Raising a lower bound a few operators at a time: one C=O bond and one lone pair of glyoxylic acid with the three bonds at C2 each 24° out of plane

Glyoxylic acid (C₂H₂O₃, SMILES O=CC(=O)O, with its heavy atoms numbered from the left), with the three bonds at C2 each 24° out of plane. Bond lengths in Å: O1–C2 1.19. We keep 6 electrons in 5 atom-centred combinations of RHF/6-31G orbitals, and freeze the other 32. They are 1 = sp(O1→C2), 2 = sp(C2→O1), 3 = p(O1), 4 = p(C2), 5 = p′(O1).

Let a_p and b_p remove an up and a down electron from orbital p, and E_pq = a_p†a_q + b_p†b_q. Then H = Σ h_pq E_pq + ½ Σ (pq|rs) (E_pq E_rs − δ_qr E_ps) is defined by these rounded integrals, with h_pq = h_qp and (pq|rs) = (qp|rs) = (rs|pq). Any others are set to zero. That can drop small repulsion integrals, apart from their mean field, which we add to h. With that and the rounding, this H is only a model of the active space. Energies are in millihartree.
h11 = −4442, h22 = −3028, h33 = −3714, h44 = −2585, h55 = −3710, h12 = −815, h13 = 2, h14 = 78, h15 = 6, h23 = −1, h24 = −64, h25 = −14, h34 = −113, h35 = −4, h45 = −1
(11|11) = 1135, (11|22) = 605, (11|33) = 819, (11|44) = 436, (11|55) = 808, (22|22) = 784, (22|33) = 463, (22|44) = 617, (22|55) = 467, (33|33) = 806, (33|44) = 365, (33|55) = 713, (44|44) = 658, (44|55) = 360, (55|55) = 778
(12|12) = 19, (13|13) = 93, (14|14) = 3, (15|15) = 93, (23|23) = 6, (24|24) = 66, (25|25) = 12, (34|34) = 5, (35|35) = 39, (45|45) = 2
(11|12) = 28, (11|14) = −28, (11|15) = −6, (11|24) = 6, (11|25) = 3, (11|34) = −14, (11|35) = 2, (22|12) = 46, (22|13) = 2, (22|14) = −2, (22|23) = 4, (22|24) = 5, (22|25) = 3, (22|34) = −7, (33|12) = 4, (33|13) = −4, (33|14) = −18, (33|15) = −3, (33|23) = −2, (33|24) = 6, (33|25) = 3, (33|34) = −18, (33|35) = 2, (44|12) = 15, (44|13) = 7, (44|14) = 8, (44|23) = 5, (44|24) = 23, (44|34) = −12, (55|12) = 7, (55|14) = −18, (55|15) = −4, (55|24) = 7, (55|25) = 3, (55|34) = −15, (55|35) = 2
(12|14) = −2, (12|24) = 2, (12|34) = 5, (13|14) = 3, (13|23) = 8, (13|24) = 21, (13|34) = −3, (14|23) = 2, (14|24) = 2, (15|25) = 12, (15|45) = −2, (23|24) = 9

E₀ is the lowest energy of this finite-basis H for 6 electrons with total spin 0. ⟨H⟩ is linear in the moments γ_pq = ⟨E_pq⟩ and Γ(pq|rs) = ⟨E_pq E_rs⟩ − δ_qr γ_ps, the spin-free one- and two-electron reduced density matrices (RDMs). As H is real, we can take the state to be real, with γ_pq = γ_qp and Γ(pq|rs) = Γ(rs|pq) = Γ(qp|sr). Minimizing ⟨H⟩ over all values of the moments that meet a chosen set of necessary conditions is a semidefinite program, and gives a lower bound (the variational 2-RDM method, or bootstrap).

Our operators are the excitations E_pq, the triplet excitations M_pq = √6 b_p†a_q, the singlet pairs S_pq = b_q a_p + b_p a_q, the triplet pairs T_pq = √6 a_q a_p, the hole pairs S† and T†, and c_p = √2 a_p and c†. The square roots only clear fractions. Averaging a state over all directions of its spin leaves γ and Γ unchanged, so we always do so, for trial states too. Then γ and Γ determine the averages of our operators' products. Normal ordering gives
⟨E_pq†E_rs⟩ = δ_pr γ_qs + Γ(qp|rs)
⟨S_pq†S_rs⟩ = Γ(pr|qs) + Γ(ps|qr)
⟨T_pq†T_rs⟩ = Γ(pr|qs) − Γ(ps|qr)
For holes, add 2δ_pq w_rs + 2δ_rs w_pq − δ_ps w_rq − δ_rq w_ps to each Γ(pq|rs), where w = δ − γ.

The N-representability conditions that we impose are:
- Sum rules, two for the number of electrons and one for the total spin: Σ γ_pp = 6, Σ_r Γ(pq|rr) = 5γ_pq and Σ_r Γ(pr|rq) = −γ_pq.
- Box bounds: 0 ≤ γ_pp ≤ 2, 0 ≤ Γ(pp|qq) ≤ 4, and any other γ is within ±1 and Γ within ±2.
- ⟨A†A⟩ ≥ 0 for each single operator A above.
- The square O†O has ⟨O†O⟩ ≥ 0 for every real combination O of the operators in a chosen basis, so that their moment matrix ⟨A†B⟩ is positive semidefinite. It has a block for each type of operator, and the constant 1 counts as type E. Complete blocks give the P (S, T), Q (S†, T†) and G (E, M) conditions.

This H is small enough to diagonalize, so we do that first. To make a trial state, we take the main kets of the exact lowest state, and optimize and round their amplitudes. This trial state, which we don't normalize, gives an upper bound. In its kets, pq creates the singlet pair a_p†b_q† + a_q†b_p†, and pp creates a_p†b_p†.
ψ = 100|11 34 55⟩ + 87|12 34 55⟩ + 68|12 33 55⟩ + 65|11 33 55⟩ + 65|11 44 55⟩ + 57|22 33 55⟩ + 56|22 34 55⟩ + 44|12 44 55⟩ + 24|22 44 55⟩ + 6|13 24 55⟩ − 4|11 22 55⟩ − 3|11 22 33⟩ − 3|11 33 44⟩ + 3|14 33 55⟩ − 3|33 44 55⟩ − 2|11 22 34⟩ + 2|11 23 55⟩ − 2|12 33 44⟩ − 2|13 22 55⟩ + 2|24 33 55⟩
Its energy is U ≈ −14292.502, and its correlation energy, counted from the determinant of its most occupied natural orbitals, is 67. The orbitals hold 1.23, 0.77, 1.10, 0.90 and 2.00 electrons. By the gap we mean U minus the lower bound, and by a gain or loss a rise or fall of the lower bound. We also solve with complete blocks beforehand, and use that bound and E₀ to judge our progress and decide when to stop.

We start with the operators that come nearest to annihilating ψ, those whose ⟨A†A⟩ in ψ is under 0.3 times its average over all states with this number and spin:
Block E: E51, E52, E53, E54
Block M: M51, M52, M53, M54, M55
Block S: S44
Block S†: S15†, S25†, S35†, S45†, S55†
Block T: T12, T34
Block T†: all but T13†, T14†, T23† and T24†
Block c†: c5†
The bound is then −16933.

At each step we look for single operators or small groups that would rule out the current minimizer, and shortlist them, mainly by cheap estimates that use ψ. We try each candidate by solving again, and keep the one that raises the bound most per operator. Those that we show or work through are picked afterwards: the winner, and a sample that favours large gains and violations. Choices are made before rounding, and ties or very near ties are broken arbitrarily. Gains, losses and computed bounds follow from the rounded gaps, so a very small gain or loss shows as zero. Moments, matrix entries, weights and other diagnostics are each rounded from unrounded values, so they can disagree in the last digits, or show as zero when small. Numbers are computed in floating point unless they are called proved. Proved bounds are rounded outwards, and the windows between them come from the printed numbers, as do percentages. By the minimizer we mean the optimal moments, taken near their analytic centre if they aren't unique.

In tables, O combines the new operators, and perhaps some already in the basis, so that its square has a negative average at the minimizer.

Steps 1 to 5, showing only what we keep:
step | gap | add | O | ⟨O†O⟩ | in ψ | gain
1 | 2640 | S11†, S33† | S11† + S33† + S55† | −24 | 0.8 | 474
2 | 2166 | S12†, S22†, S44† | S12† + S22† + 0.9 S44† | −26 | 0.7 | 478
3 | 1688 | S13†, S14†, S23†, S24† | S24† + 0.8 S14† + 0.8 S23† + 0.7 S13† | −24 | <0.1 | 748
4 | 940 | S34† | S44† + 0.9 S34† | −8.8 | 0.04 | 350
5 | 590 | T13† | T13† + T35† | −8.0 | 1.0 | 79

The dual solution is a certificate: it writes ⟨H⟩ as the bound plus nonnegative terms, such as weighted squares. A term's slack is its value in ψ, so the slacks add up to the gap and show where the bound, or ψ, falls short. In a tight certificate, an operator's square can therefore have a large weight only if the operator nearly annihilates ψ. A certificate's split into squares isn't unique, so squares that we quote in different places can come from different splits.

Step 6. The gap is 511. We try 49 candidates, and show 8.
Terms with most slack, taking at most one from each block: the square of T13† + 0.03 T34† + … with weight 178 has 175; the square of S44† + 0.37 S11† + 0.34 S22† + 0.32 S24† + … with weight 49 has 84.
The off-diagonal moments that lower the minimizer's energy most, relative to ψ, are γ12 = 1 (0.96 in ψ; coefficient −1630 in ⟨H⟩, counting every term with this moment), Γ(13|42) = −1.50 (−0.46 in ψ; coefficient 42 in ⟨H⟩), Γ(13|24) = −0.91 (0.01 in ψ; coefficient 42 in ⟨H⟩) and Γ(13|44) = −2 (−0.01 in ψ; coefficient 14 in ⟨H⟩).
add | O | ⟨O†O⟩ | in ψ | gain
E23 | E53 − 0.9 E23 | −3.3 | 0.56 | 12
E44 | E52 − 0.6 E44 | −1.7 | 0.40 | 11
M23, M41, M42 | M23 − M41 + 0.8 M42 | −8.2 | 2.2 | 79
M24 | M54 + 0.5 M24 | −1.1 | 0.45 | 11
S12, S22, S34 | S22 − 0.7 S34 − 0.6 S12 | −2.6 | 0.73 | 48
T13, T14, T23 | T13 − 0.8 T34 − 0.7 T23 − 0.5 T14 | −10 | 0.1 | 89
T23† | T35† − 0.7 T23† | −4.1 | 0.83 | 36
T24† | T24† + T45† | −7.8 | 2.0 | 24
We keep T23†, which puts a triplet pair into sp(C2→O1) and p(O1). The new certificate has T23† in the square of T13† − 0.29 T12† + 0.18 T35† − 0.14 T23† + …, with weight 59, and its cross terms with T23† supply 3.0 of the coefficient 6 of Γ(25|33) in ⟨H⟩.

If a square averages to −v at the minimizer, forcing it up to zero should raise the bound by about kv²/2, where k is its stiffness. A new operator often gains more than that, since it allows other squares too. One extra solve gives the stiffness of every square: 1/k = gᵀ(∇²Φ)⁻¹g, where g is the gradient of that average with respect to the independent moments, and Φ = −μ Σ log det is the interior-point solver's barrier, summed over the blocks and scalar inequalities, at the central path's point with μ = gap/200. These estimates can be a poor guide, so we leave them out at steps where box bounds account for much of the gap.

Step 7. The gap is 475. We try 50 candidates, and show 9.
Slack in each block or other part of the certificate, leaving out any that rounds to zero: box bounds 87, single operators 47, S† 143, T† 198.
(a) The minimizer has Γ(23|24) = 0.69 (−0.01 in ψ; coefficient 18 in ⟨H⟩), Γ(13|24) = −0.90 (0.01 in ψ; coefficient 42 in ⟨H⟩), Γ(11|22) = 0.73, Γ(12|21) = 0.53, Γ(12|22) = 0.31, Γ(14|23) = −0.52, Γ(22|22) = 0, Γ(33|44) = 1.13 and Γ(34|43) = 0.45. For O = S22 − 0.8 S34 − 0.6 S12,
⟨O†O⟩ = 2Γ(22|22) + 0.64[Γ(33|44) + Γ(34|43)] + 0.36[Γ(11|22) + Γ(12|21)] − 3.2Γ(23|24) − 2.4Γ(12|22) + 0.96[Γ(13|24) + Γ(14|23)] = 0.00 + 1.01 + 0.45 − 2.21 − 0.74 − 1.36 = −2.85, against 0.94 in ψ.
Adding S12, S22 and S34 would give the enlarged matrix the lowest eigenvalue −1.9, whose eigenvector's square has stiffness 84, which suggests a gain of 152. They gain 42, and separately they gain 0, 8 and 0.
(b) The minimizer has Γ(13|32) = −1.31 (−0.52 in ψ; coefficient 16 in ⟨H⟩), Γ(12|33) = 1.79 (1.07 in ψ; coefficient 8 in ⟨H⟩), Γ(11|33) = 0.33 (1.30 in ψ), Γ(13|31) = 0.03, Γ(22|33) = 1.20 and Γ(23|32) = −0.59. For O = T13 − 0.8 T23,
⟨O†O⟩ = [Γ(11|33) − Γ(13|31)] + 0.64[Γ(22|33) − Γ(23|32)] − 1.6[Γ(12|33) − Γ(13|32)] = 0.30 + 1.15 − 4.96 = −3.51, against 0.27 in ψ.
Adding T13 and T23 would give eigenvalue −2.4 and stiffness 35, so we expect 101. They gain 233, and separately they gain 1 and 2.
(c) The minimizer has Γ(12|34) = −1.76 (0.78 in ψ; coefficient 10 in ⟨H⟩) and Γ(14|32) = 2 (−0.41 in ψ; coefficient 4 in ⟨H⟩). For A = T13† and B = T24†,
⟨A†A⟩ = 6 − 3γ11 − 3γ33 + Γ(11|33) − Γ(13|31) = 0.00
⟨A†B⟩ = Γ(12|34) − Γ(14|32) = −3.76, ⟨B†B⟩ = 6 − 3γ22 − 3γ44 + Γ(22|44) − Γ(24|42) = 0.29
So O = A + B has ⟨O†O⟩ = −7.2, against 5.4 in ψ.
Adding T24† would give eigenvalue −4.5 and stiffness 2.6, so we expect 26. It gains 17.
Gains from other candidates: S22 → 8; S22 and S34 → 30; T13 → 1; T23 → 2; T14† → 22; c1 and c2 → 42.
We keep T13 and T23. The operator T13 − 1.3 T23 takes an electron from the antibonding combination of sp(O1→C2) and sp(C2→O1), φ1 − 1.3φ2 (where φ_p is orbital p), which holds only 0.014 electrons. So its square averages to only 0.064 in ψ, against 2.0 for T13 alone. The new certificate has T13 in the square of T13 − 0.93 T23 − 0.016 T34 + …, with weight 116, and its cross terms with T13 supply −3.7 of the coefficient −6 of Γ(13|34) in ⟨H⟩.

Step 8. The gap is 241.6. We try 52 candidates, and show 9.
Terms with most slack: the square of S44† + 0.76 S11† + 0.71 S22† + 0.57 S33† + … with weight 22 has 73; 32(2 − Γ(12|43)) has 33; the square of T13† + 0.51 T23† + 0.08 T34† + 0.05 T35† + … with weight 192 has 23.
(a) The minimizer has Γ(12|34) = −1.86 (0.78 in ψ; coefficient 10 in ⟨H⟩) and Γ(14|32) = 2 (−0.41 in ψ; coefficient 4 in ⟨H⟩). For A = T13† and B = T24†,
⟨A†A⟩ = 6 − 3γ11 − 3γ33 + Γ(11|33) − Γ(13|31) = 0.53
⟨A†B⟩ = Γ(12|34) − Γ(14|32) = −3.86, ⟨B†B⟩ = 6 − 3γ22 − 3γ44 + Γ(22|44) − Γ(24|42) = 1.19
So O = A + 0.9B has ⟨O†O⟩ = −5.5, against 4.7 in ψ.
Adding T24† would give eigenvalue −4.5 and stiffness 2.4, so we expect 24. It gains 16.0.
(b) The minimizer has Γ(13|42) = −1.73 (−0.46 in ψ; coefficient 42 in ⟨H⟩) and Γ(12|43) = 2 (0.97 in ψ; coefficient 10 in ⟨H⟩). For A = T14† and B = T23†,
⟨A†A⟩ = 6 − 3γ11 − 3γ44 + Γ(11|44) − Γ(14|41) = 1.83
⟨A†B⟩ = Γ(12|43) − Γ(13|42) = 3.73, ⟨B†B⟩ = 6 − 3γ22 − 3γ33 + Γ(22|33) − Γ(23|32) = 2.01
So O = A − B has ⟨O†O⟩ = −3.6, against 0.15 in ψ.
Adding T14† would give eigenvalue −2.5 and stiffness 3.1, so we expect 10. It gains 32.3.
(c) The minimizer has Γ(12|25) = −0.35 (0.00 in ψ; coefficient 0 in ⟨H⟩), Γ(12|21) = 0.71 (0.51 in ψ; coefficient 19 in ⟨H⟩), Γ(15|22) = 0.29 (0.00 in ψ; coefficient 0 in ⟨H⟩), Γ(11|22) = 0.78, Γ(22|55) = 1.58 and Γ(25|52) = −0.78. For O = T12 + 0.3 T25,
⟨O†O⟩ = [Γ(11|22) − Γ(12|21)] + 0.09[Γ(22|55) − Γ(25|52)] + 0.6[Γ(12|25) − Γ(15|22)] = 0.070 + 0.212 − 0.384 = −0.102, against 0.21 in ψ.
Adding T25 would give eigenvalue −0.13 and stiffness 20, so we expect 0.2. It gains 1.1.
Gains from other candidates: E13, E24 and E32 → 57.3; E14 → 1.5; M14 → 0.9; S11, S12 and S34 → 39.0; S12, S22 and S34 → 42.3; T24 → 9.0.
We keep T14†, which puts a triplet pair into sp(O1→C2) and p(C2). To see why T14† and T23† go together, note that T14†|12 33 55⟩ = T23†|11 34 55⟩. These kets have amplitudes 68 and 100 in ψ, so they cancel in T14† − 0.68 T23†. Its square averages to 0.15 in ψ, against 1.3 for T14† alone. The new certificate has T14† in the square of T14† + 0.88 T12† − 0.85 T23† − 0.28 T45† + …, with weight 9.4, and its cross terms with T14† supply 16 of the coefficient 42 of Γ(13|42) in ⟨H⟩.

Step 9. The gap is 209.3. We try 42 candidates, and show 8.
(a) The minimizer has Γ(24|24) = −0.51 (−0.01 in ψ; coefficient 66 in ⟨H⟩), Γ(22|22) = 0.33 and Γ(44|44) = 0.29. For O = S22 + S44,
⟨O†O⟩ = 2Γ(22|22) + 2Γ(44|44) + 4Γ(24|24) = 0.66 + 0.58 − 2.04 = −0.80, against 0.90 in ψ.
Adding S22 would give eigenvalue −0.41 and stiffness 150, so we expect 13. It gains 9.8.
(b) The minimizer has Γ(12|34) = −1.85 (0.78 in ψ; coefficient 10 in ⟨H⟩) and Γ(14|32) = 2 (−0.41 in ψ; coefficient 4 in ⟨H⟩). For A = T13† and B = T24†,
⟨A†A⟩ = 6 − 3γ11 − 3γ33 + Γ(11|33) − Γ(13|31) = 0.53
⟨A†B⟩ = Γ(12|34) − Γ(14|32) = −3.85, ⟨B†B⟩ = 6 − 3γ22 − 3γ44 + Γ(22|44) − Γ(24|42) = 1.22
So O = A + 0.9B has ⟨O†O⟩ = −5.4, against 4.7 in ψ.
Adding T24† would give eigenvalue −3.9 and stiffness 6.8, so we expect 52. It gains 25.0.
(c) The minimizer has Γ(14|32) = 2 (−0.41 in ψ; coefficient 4 in ⟨H⟩), γ33 = 1.09, γ44 = 0.96, Γ(14|41) = −0.96 and Γ(23|32) = −0.81. For O = E14 − 0.9 E23,
⟨O†O⟩ = [γ44 + Γ(14|41)] + 0.81[γ33 + Γ(23|32)] − 1.8Γ(14|32) = 0.00 + 0.23 − 3.60 = −3.37, against 1.7 in ψ.
Adding E14 and E23 would give eigenvalue −1.9 and stiffness 22, so we expect 40. They gain 13.8, and separately they gain 1.9 and 0.1.
Gains from other candidates: E32 → 1.8; M12 → 1.2; S12, S22 and S34 → 48.5; S22 and S34 → 38.4; T24 → 14.1.
We keep T24†, which puts a triplet pair into sp(C2→O1) and p(C2). The operator T24† + 1.3 T14† puts an electron into the bonding combination of sp(C2→O1) and sp(O1→C2), φ2 + 1.3φ1, which already holds 1.99 electrons. So its square averages to only 0.061 in ψ, against 2.0 for T24† alone. The new certificate has T24† in the square of T24† + 0.93 T14† − 0.07 T12† + 0.06 T34† + …, with weight 164, and its cross terms with T24† supply −920 of the coefficient −1630 of γ12 in ⟨H⟩.

Step 10. The gap is 184.3. We try 46 candidates, and show 7.
Slack by part: single operators 9, S† 121, T† 54.
(a) The minimizer has Γ(23|24) = 0.78 (−0.01 in ψ; coefficient 18 in ⟨H⟩), Γ(14|23) = −0.85 (0.02 in ψ; coefficient 4 in ⟨H⟩), Γ(13|24) = −0.85 (0.01 in ψ; coefficient 42 in ⟨H⟩), Γ(11|22) = 0.79, Γ(12|21) = 0.79, Γ(12|22) = 0.19, Γ(22|22) = 0.26, Γ(33|44) = 0.92 and Γ(34|43) = 0.91. For O = S22 − 0.9 S34 − 0.7 S12,
⟨O†O⟩ = 2Γ(22|22) + 0.81[Γ(33|44) + Γ(34|43)] + 0.49[Γ(11|22) + Γ(12|21)] − 3.6Γ(23|24) − 2.8Γ(12|22) + 1.26[Γ(13|24) + Γ(14|23)] = 0.52 + 1.48 + 0.77 − 2.81 − 0.53 − 2.14 = −2.71, against 1.2 in ψ.
Adding S12, S22 and S34 would give eigenvalue −2.1 and stiffness 250, so we expect 551, except that a gain can't exceed the gap. They gain 56.3, and separately they gain 2.8, 22.6 and 0.0.
(b) The minimizer has γ22 = 0.79, γ44 = 0.93, Γ(14|41) = −0.88 and Γ(23|32) = −0.73. For O = E14 + E32,
⟨O†O⟩ = [γ44 + Γ(14|41)] + [γ22 + Γ(23|32)] + 2Γ(14|23) = 0.05 + 0.06 − 1.70 = −1.59, against 0.75 in ψ.
Adding E14 and E32 would give eigenvalue −0.79 and stiffness 170, so we expect 53. They gain 23.1, and separately they gain 0.1 and 0.0.
(c) The minimizer has Γ(24|24) = −0.53 (−0.01 in ψ; coefficient 66 in ⟨H⟩), Γ(34|44) = 0.26 and Γ(44|44) = 0.29. For O = S22 + 0.8 S44 − 0.6 S34,
⟨O†O⟩ = 2Γ(22|22) + 1.28Γ(44|44) + 0.36[Γ(33|44) + Γ(34|43)] + 3.2Γ(24|24) − 2.4Γ(23|24) − 1.92Γ(34|44) = 0.52 + 0.37 + 0.66 − 1.70 − 1.87 − 0.50 = −2.52, against 0.52 in ψ.
Adding S22 and S34 would give eigenvalue −1.3 and stiffness 250, so we expect 211, except that a gain can't exceed the gap. They gain 46.6, and separately they gain 22.6 and 0.0.
Gains from other candidates: S11, S12 and S34 → 54.0; S12 → 2.8; S22 → 22.6; S23 → 2.2.
We keep S22 and S34. Note that S44|12 44 55⟩ = S34|12 34 55⟩. These kets have amplitudes 44 and 87 in ψ, so they cancel in S44 − 0.51 S34. Its square averages to 0.013 in ψ, against 0.43 for S44 alone. The new certificate has S34 in the square of S22 + 0.96 S44 − 0.53 S34, with weight 19.

Step 11. The gap is 137.7. We try 51 candidates, and show 9.
Terms with most slack: the square of T24† + 0.89 T14† + 0.78 T13† + 0.42 T23† + … with weight 117 has 39; the square of S13† − 0.86 S22† + 0.82 S24† + 0.8 S14† + … with weight 46 has 22; the square of S24 with weight 43 has 12.
Off the diagonal, the energy is lowered most by Γ(13|24) = −0.40 (0.01 in ψ; coefficient 42 in ⟨H⟩), Γ(12|22) = 0.20 (0.36 in ψ; coefficient 92 in ⟨H⟩), Γ(13|13) = −0.14 (−0.01 in ψ; coefficient 93 in ⟨H⟩) and Γ(13|42) = −0.75 (−0.46 in ψ; coefficient 42 in ⟨H⟩).
add | lowest eigenvector of the enlarged matrix | eigenvalue −v | eigenvector's square in ψ | k | kv²/2 | gain
E41, E42 | 0.8 E41 − 0.7 E42 + … | −0.29 | 0.053 | 400 | 17 | 12.4
M12 | 0.7 M12 − 0.5 M54 + 0.3 M51 + 0.3 M53 + … | −0.029 | 0.39 | 39 | <0.1 | 0.1
M21, M22, M23 | 0.7 M21 − 0.6 M22 + 0.4 M23 + … | −1.4 | 0.36 | 36 | 35 | 17.7
S12 | 0.6 S44 + 0.6 S22 − 0.4 S12 − 0.4 S34 | −0.38 | 0.016 | 200 | 14 | 9.7
S13 | 0.7 S44 + 0.5 S13 + 0.4 S22 − 0.4 S34 | −0.070 | 0.23 | 380 | 0.9 | 2.2
S13, S23 | 0.7 S23 − 0.6 S13 − 0.3 S44 + 0.3 S34 + … | −1.0 | 0.05 | 55 | 28 | 15.8
S14, S24 | 0.7 S24 − 0.6 S14 + 0.3 S44 − 0.3 S34 + … | −1.1 | 0.06 | 34 | 21 | 23.2
S23 | 0.8 S23 − 0.5 S44 + 0.3 S34 + 0.2 S22 | −0.41 | 0.35 | 54 | 4.5 | 4.4
S23, S24 | 0.6 S24 − 0.6 S23 − 0.3 S22 + 0.3 S44 + … | −1.1 | 0.09 | 41 | 25 | 18.8
We keep S14 and S24. The operator S14 − 1.3 S24 takes an electron from the antibonding combination of sp(O1→C2) and sp(C2→O1), φ1 − 1.3φ2, which holds only 0.014 electrons. So its square averages to only 0.016 in ψ, against 0.62 for S14 alone. The new certificate has S14 in the square of S24 − 0.49 S14 − 0.18 S22 − 0.03 S34 + …, with weight 42.

Step 12. The gap is 114.5. We try 48 candidates, and show 8.
add | eigenvector | −v | in ψ | k | kv²/2 | gain
E11, E12, E44 | 0.7 E11 − 0.6 E44 − 0.4 E12 + 0.03 E54 + … | −0.21 | 0.11 | 470 | 10 | 13.3
E22, E33, E34 | 0.7 E33 − 0.6 E22 − 0.3 E34 + 0.04 E53 + … | −0.36 | 0.13 | 160 | 10 | 13.3
S11, S12, S33 | 0.5 S33 − 0.5 S34 − 0.5 S12 + 0.3 S11 + … | −0.64 | 0.020 | 39 | 8.0 | 11.4
S12 | 0.7 S22 + 0.5 S44 − 0.4 S12 − 0.3 S34 + … | −0.29 | 0.013 | 160 | 6.7 | 7.7
S12, S33 | 0.6 S33 + 0.5 S22 − 0.5 S34 − 0.4 S12 + … | −0.53 | 0.017 | 49 | 6.9 | 9.7
S13 | 0.8 S24 − 0.4 S13 − 0.4 S44 − 0.3 S22 + … | −0.028 | 0.051 | 1100 | 0.4 | 0.8
S23 | 0.7 S14 − 0.6 S24 − 0.5 S23 + 0.03 S44 + … | −0.066 | 0.020 | 1600 | 3.5 | 4.9
S33 | 0.7 S33 − 0.6 S34 + 0.3 S22 + 0.2 S44 + … | −0.30 | 0.058 | 79 | 3.6 | 4.9
We keep S12, which takes a singlet pair from sp(O1→C2) and sp(C2→O1). The operator S12 − 1.3 S22 takes an electron from the antibonding combination of sp(O1→C2) and sp(C2→O1), φ1 − 1.3φ2, which holds only 0.014 electrons. So its square averages to only 0.027 in ψ, against 1.0 for S12 alone. The new certificate has S12 in the square of S22 − 0.52 S12 + 0.36 S44 − 0.2 S34 + …, with weight 42, and its cross terms with S12 supply 8.8 of the coefficient 42 of Γ(13|24) in ⟨H⟩.

Step 13. The gap is 106.8. We try 49 candidates, and show 7.
add | eigenvector | −v | in ψ | k | kv²/2 | gain
E11, E12, E22, E33 | 0.6 E22 − 0.6 E33 + 0.5 E12 − 0.3 E11 + … | −0.28 | 0.13 | 920 | 36 | 57.4
M14, M23, M31, M32 | 0.6 M32 − 0.5 M14 − 0.4 M23 − 0.4 M31 + … | −0.36 | 0.10 | 25 | 1.6 | 2.1
M32 | 0.8 M52 − 0.6 M51 + 0.2 M32 − 0.03 M53 + … | −0.012 | 0.024 | 170 | <0.1 | 0.1
S11 | 0.6 S44 + 0.6 S11 − 0.5 S12 − 0.3 S34 + … | −0.12 | 0.028 | 180 | 1.3 | 1.2
S23 | 0.6 S22 − 0.5 S14 + 0.5 S23 − 0.3 S12 + … | −0.051 | 0.027 | 240 | 0.3 | 2.1
S33 | 0.6 S33 + 0.6 S22 − 0.4 S34 − 0.3 S12 + … | −0.24 | 0.022 | 67 | 1.9 | 2.0
S55 | 0.8 S22 − 0.4 S12 + 0.4 S44 + 0.05 S55 + … | −0.010 | 0.026 | 1800 | 0.1 | 0.6
We keep E11, E12, E22 and E33. The operator E11 − 1.3 E12 takes an electron from the antibonding combination of sp(O1→C2) and sp(C2→O1), φ1 − 1.3φ2, which holds only 0.014 electrons. So its square averages to only 0.053 in ψ, against 1.9 for E11 alone. The new certificate has E11 in the square of E12 + 0.62 E22 − 0.61 E11 + 0.014 E51 + …, with weight 183, and its cross terms with E11 supply −3.1 of the coefficient −12 of Γ(11|15) in ⟨H⟩.

Step 14. The gap is 49.4. We try 50 candidates, and show 6.
Terms with most slack: the square of E12 + 0.62 E22 − 0.61 E11 − 0.61 E33 + … with weight 183 has 16; the square of S24† − 0.94 S13† + 0.5 S23† + 0.22 S33† + … with weight 54 has 8; the square of T14† − 0.9 T13† + 0.87 T24† − 0.73 T23† + … with weight 52 has 6.
Off the diagonal, the energy is lowered most by Γ(13|13) = −0.08 (−0.01 in ψ; coefficient 93 in ⟨H⟩), Γ(15|15) = −0.08 (−0.01 in ψ; coefficient 93 in ⟨H⟩) and Γ(13|24) = −0.06 (0.01 in ψ; coefficient 42 in ⟨H⟩).
add | eigenvector | −v | in ψ | k | kv²/2 | gain
E21 | 0.7 E22 + 0.5 E12 − 0.3 E21 − 0.3 E33 + … | −0.043 | 0.012 | 3700 | 3.4 | 11.3
E24 | 0.9 E52 − 0.3 E51 + 0.2 E24 − 0.08 E12 + … | −0.017 | 0.015 | 130 | <0.1 | 0.0
E55 | 0.7 E22 + 0.6 E12 − 0.4 E55 − 0.3 E33 + … | −0.068 | 0.024 | 4100 | 9.5 | 11.5
M25 | 0.9 M52 − 0.3 M51 − 0.1 M25 + 0.03 M55 + … | −0.070 | 0.064 | 580 | 1.4 | 2.5
S11 | 0.6 S44 + 0.5 S11 − 0.4 S22 − 0.4 S34 + … | −0.17 | 0.020 | 170 | 2.5 | 2.8
S33 | 0.7 S22 − 0.5 S12 + 0.4 S33 − 0.3 S34 + … | −0.094 | 0.010 | 100 | 0.4 | 1.0
We keep E55, which counts the electrons in p′(O1).

Steps 15 to 19, showing only what we keep:
step | gap | add | O | ⟨O†O⟩ | in ψ | gain
15 | 37.9 | E21 | E22 − 0.5 E21 − 0.5 E33 + 0.2 E12 | −0.021 | 0.051 | 5.7
16 | 32.2 | 1 | E11 − 0.7 E12 + 0.4 E33 + 0.2 E21 − 1.2 | −0.037 | 0.017 | 9.4
17 | 22.78 | S11 | S44 − 0.9 S12 + 0.8 S11 − 0.7 S34 | −0.86 | 0.065 | 3.70
18 | 19.08 | S33 | S33 + 0.9 S22 − 0.7 S34 − 0.6 S12 | −0.72 | 0.039 | 3.15
19 | 15.93 | E34, E43, E44 | E44 − 0.6 E33 + 0.6 E34 − 0.5 E43 − 0.3 E11 | −0.080 | 0.011 | 6.92

With 33 operators added, the bound is −14301.51 and the gap is 9.01. We stop here to keep the program small.

To judge what completing one block would gain, we can add up kv²/2 over the negative eigenvectors that it would have at the last minimizer:
block | lowest eigenvalue | Σ kv²/2 | gain
E | −0.041 | 1.7 | 4.81
M | −0.11 | 0.85 | 2.87
S | −0.042 | 0.45 | 2.05
T | 0.0001 | 0 | 0.00
Completing every block, which gives all of P, Q and G, would leave a gap of 2.134. Adding the T1 and T2 conditions as well, ⟨O†O + OO†⟩ ≥ 0 for every cubic O, would leave 0.404.

To see which of the first 18 choices still matter, we take each out of the final basis in turn:
operators | gain when added | loss if removed now
S11†, S33† | 474 | 354
S12†, S22†, S44† | 478 | 160.7
S13†, S14†, S23†, S24† | 748 | 131.0
S34† | 350 | 17.87
T13† | 79 | 3.06
T23† | 36 | 2.02
T13, T23 | 233 | 0.00
T14† | 32.3 | 1.44
T24† | 25.0 | 0.45
S22, S34 | 46.6 | 16.69
S14, S24 | 23.2 | 21.1
S12 | 7.7 | 7.33
E11, E12, E22, E33 | 57.4 | 64.6
E55 | 11.5 | 0.00
E21 | 5.7 | 7.19
1 | 9.4 | 0.00
S11 | 3.70 | 3.36
S33 | 3.15 | 6.50

The sum-of-squares certificate for the conditions that we chose, rounded to rational numbers and verified in exact arithmetic, proves E₀ ≥ −14301.52. These are some of its main squares:
weight | operator | slack
270 | E22 + 0.83 E12 − 0.51 E21 − 0.75 + … | 0.5
206 | S12† + 0.72 S11† + 0.47 S22† + 0.04 S33† + … | 0.4
169 | S14† + 0.94 S24† + 0.06 S44† + 0.05 S23† + … | 1.2
166 | S13† + 0.67 S23† + 0.03 S25† + … | 0.6
127 | E44 − 0.69 E11 − 0.67 E33 + 0.57 E34 + … | 0.8
34 | T14† + 0.48 T24† − 0.36 T23† + 0.04 T13† + … | 0.3

With the trial state, we have proved −14301.52 ≤ E₀ ≤ −14292.50, a window of 9.02, or 13% of ψ's correlation energy. Our earlier diagonalization gave E₀ ≈ −14292.90, so the lower bound is off by 8.62 and the upper by 0.40.